Frustration among ten commuting Pauli strings on six qubits

Each site has a spin ½ with Pauli matrices X, Y, Z, and a string is a product of these. Using the relations among its commuting terms, find the lowest eigenvalue E₀ of
  (a) H = 3Z₁X₂ + 5X₃Z₄ + 3Y₅Y₆ − 5X₁Z₂X₃ − 3Y₁Y₂X₃ − 3X₁Z₂Z₄ + 5X₃Z₅Z₆ − 3X₃X₅X₆ + 2Z₄Z₅Z₆ − 4X₃Z₄Y₅Y₆
  (b) H = X₁Z₂ − 2X₃Z₄ + 3Y₅Y₆ − Y₁X₂X₃ + Z₁Y₂Z₄ + Z₄Z₅Z₆ − 2Z₄X₅X₆ + 3X₁Z₂Y₅Y₆ − 3Z₂Y₃X₄Y₅ + 3X₃Z₄Y₅Y₆
  (c) H = −X₁Z₂ − Z₃X₄ + Y₅Y₆ − Y₁Y₂X₄ − Z₃Z₅Z₆ + Z₃X₅X₆ + X₄Z₅Z₆ − X₄X₅X₆ − Y₁Y₂Z₅Z₆ − Z₂X₃Y₄Y₅
  (d) H = −X₁Z₂ − Z₃Z₄ − Y₅Y₆ − Y₁Y₂Z₃ + Y₁Y₂Z₄ − Z₃X₅X₆ − Z₄Z₅Z₆ − Z₁X₂Z₅Z₆ + Y₁Y₂X₅X₆ + Z₃Z₄Y₅Y₆

(a) Give each string the sign that H favours: g₁ = −Z₁X₂, g₂ = −X₃Z₄, g₃ = −Y₅Y₆, g₄ = X₁Z₂X₃, g₅ = Y₁Y₂X₃, g₆ = X₁Z₂Z₄, g₇ = −X₃Z₅Z₆, g₈ = X₃X₅X₆, g₉ = −Z₄Z₅Z₆, g₁₀ = X₃Z₄Y₅Y₆. With the projectors uₖ = (1 − gₖ)/2,
  H = −36 + 6u₁ + 10u₂ + 6u₃ + 10u₄ + 6u₅ + 6u₆ + 10u₇ + 6u₈ + 4u₉ + 8u₁₀.

Where a product is −1, at least one factor is −1. Among the frustrated products are
  g₁g₄g₅ = (−Y₁Y₂X₃)(Y₁Y₂X₃) = −1, so u₁ + u₄ + u₅ ≥ 1
  g₂g₄g₆ = (−X₁Z₂Z₄)(X₁Z₂Z₄) = −1, so u₂ + u₄ + u₆ ≥ 1
  g₂g₇g₉ = (Z₄Z₅Z₆)(−Z₄Z₅Z₆) = −1, so u₂ + u₇ + u₉ ≥ 1
  g₃g₇g₈ = (−X₃X₅X₆)(X₃X₅X₆) = −1, so u₃ + u₇ + u₈ ≥ 1
With weights 6, 4, 4 and 6 they add up to 6u₁ + 8u₂ + 6u₃ + 10u₄ + 6u₅ + 4u₆ + 10u₇ + 6u₈ + 4u₉ ≥ 20. No coefficient exceeds H's, so E₀ ≥ −36 + 20 = −16.

The strings g₁, g₂, g₃, g₄ and g₇ are independent, so some state has g₁ = g₂ = g₃ = g₇ = 1, g₄ = −1. In it
  g₅ = −g₁g₄ = 1
  g₆ = −g₂g₄ = 1
  g₈ = −g₃g₇ = −1
  g₉ = −g₂g₇ = −1
  g₁₀ = g₂g₃ = 1
It pays for g₄, g₈ and g₉, and has energy −36 + 10 + 6 + 4 = −16. The bounds meet, so E₀ = −16.

(b) Let g₁ = −X₁Z₂, g₂ = X₃Z₄, g₃ = −Y₅Y₆, g₄ = Y₁X₂X₃, g₅ = −Z₁Y₂Z₄, g₆ = −Z₄Z₅Z₆, g₇ = Z₄X₅X₆, g₈ = −X₁Z₂Y₅Y₆, g₉ = Z₂Y₃X₄Y₅, g₁₀ = −X₃Z₄Y₅Y₆. Then
  H = −20 + 2u₁ + 4u₂ + 6u₃ + 2u₄ + 2u₅ + 2u₆ + 4u₇ + 6u₈ + 6u₉ + 6u₁₀.

Among the frustrated products are
  g₁g₃g₈ = (X₁Z₂Y₅Y₆)(−X₁Z₂Y₅Y₆) = −1, so u₁ + u₃ + u₈ ≥ 1
  g₃g₆g₇ = (−Z₄X₅X₆)(Z₄X₅X₆) = −1, so u₃ + u₆ + u₇ ≥ 1
With weights 2 and 2 they add up to 2u₁ + 4u₃ + 2u₆ + 2u₇ + 2u₈ ≥ 4, so E₀ ≥ −20 + 4 = −16.

The strings g₁, g₂, g₃, g₄, g₆ and g₉ are independent, so some state has g₁ = g₆ = −1, g₂ = g₃ = g₄ = g₉ = 1. In it
  g₅ = −g₁g₂g₄ = 1
  g₇ = −g₃g₆ = 1
  g₈ = −g₁g₃ = 1
  g₁₀ = g₂g₃ = 1
It pays for g₁ and g₆, and has energy −20 + 2 + 2 = −16. The bounds meet, so E₀ = −16.

(c) Let g₁ = X₁Z₂, g₂ = Z₃X₄, g₃ = −Y₅Y₆, g₄ = Y₁Y₂X₄, g₅ = Z₃Z₅Z₆, g₆ = −Z₃X₅X₆, g₇ = −X₄Z₅Z₆, g₈ = X₄X₅X₆, g₉ = Y₁Y₂Z₅Z₆, g₁₀ = Z₂X₃Y₄Y₅. Then
  H = −10 + 2u₁ + 2u₂ + 2u₃ + 2u₄ + 2u₅ + 2u₆ + 2u₇ + 2u₈ + 2u₉ + 2u₁₀.

Among the frustrated products are
  g₂g₅g₇ = (X₄Z₅Z₆)(−X₄Z₅Z₆) = −1, so u₂ + u₅ + u₇ ≥ 1
  g₂g₆g₈ = (−X₄X₅X₆)(X₄X₅X₆) = −1, so u₂ + u₆ + u₈ ≥ 1
  g₃g₅g₆ = (Z₃X₅X₆)(−Z₃X₅X₆) = −1, so u₃ + u₅ + u₆ ≥ 1
  g₄g₇g₉ = (−Y₁Y₂Z₅Z₆)(Y₁Y₂Z₅Z₆) = −1, so u₄ + u₇ + u₉ ≥ 1
With weights 1, 1, 1 and 1 they add up to 2u₂ + u₃ + u₄ + 2u₅ + 2u₆ + 2u₇ + u₈ + u₉ ≥ 4, so E₀ ≥ −10 + 4 = −6.

The strings g₁, g₂, g₃, g₄, g₅ and g₁₀ are independent, so some state has g₁ = g₂ = g₃ = g₄ = g₅ = g₁₀ = 1. In it
  g₆ = −g₃g₅ = −1
  g₇ = −g₂g₅ = −1
  g₈ = g₂g₃g₅ = 1
  g₉ = g₂g₄g₅ = 1
It pays for g₆ and g₇, and has energy −10 + 2 + 2 = −6. The bounds meet, so E₀ = −6.

(d) Let g₁ = X₁Z₂, g₂ = Z₃Z₄, g₃ = Y₅Y₆, g₄ = Y₁Y₂Z₃, g₅ = −Y₁Y₂Z₄, g₆ = Z₃X₅X₆, g₇ = Z₄Z₅Z₆, g₈ = Z₁X₂Z₅Z₆, g₉ = −Y₁Y₂X₅X₆, g₁₀ = −Z₃Z₄Y₅Y₆. Then
  H = −10 + 2u₁ + 2u₂ + 2u₃ + 2u₄ + 2u₅ + 2u₆ + 2u₇ + 2u₈ + 2u₉ + 2u₁₀.

Among the frustrated products are
  g₂g₃g₁₀ = (Z₃Z₄Y₅Y₆)(−Z₃Z₄Y₅Y₆) = −1, so u₂ + u₃ + u₁₀ ≥ 1
  g₄g₆g₉ = (Y₁Y₂X₅X₆)(−Y₁Y₂X₅X₆) = −1, so u₄ + u₆ + u₉ ≥ 1
  g₁g₅g₇g₈ = (−Z₁X₂Z₄)(Z₄Z₅Z₆)(Z₁X₂Z₅Z₆) = (−Z₁X₂Z₅Z₆)(Z₁X₂Z₅Z₆) = −1, so u₁ + u₅ + u₇ + u₈ ≥ 1
With weights 2, 2 and 2 they add up to 2u₁ + 2u₂ + 2u₃ + 2u₄ + 2u₅ + 2u₆ + 2u₇ + 2u₈ + 2u₉ + 2u₁₀ ≥ 6, so E₀ ≥ −10 + 6 = −4.

The strings g₁, g₂, g₃, g₄ and g₆ are independent, so some state has g₁ = g₂ = g₃ = g₄ = 1, g₆ = −1. In it
  g₅ = −g₂g₄ = −1
  g₇ = −g₂g₃g₆ = 1
  g₈ = −g₁g₃g₄g₆ = 1
  g₉ = −g₄g₆ = 1
  g₁₀ = −g₂g₃ = −1
It pays for g₅, g₆ and g₁₀, and has energy −10 + 2 + 2 + 2 = −4. The bounds meet, so E₀ = −4.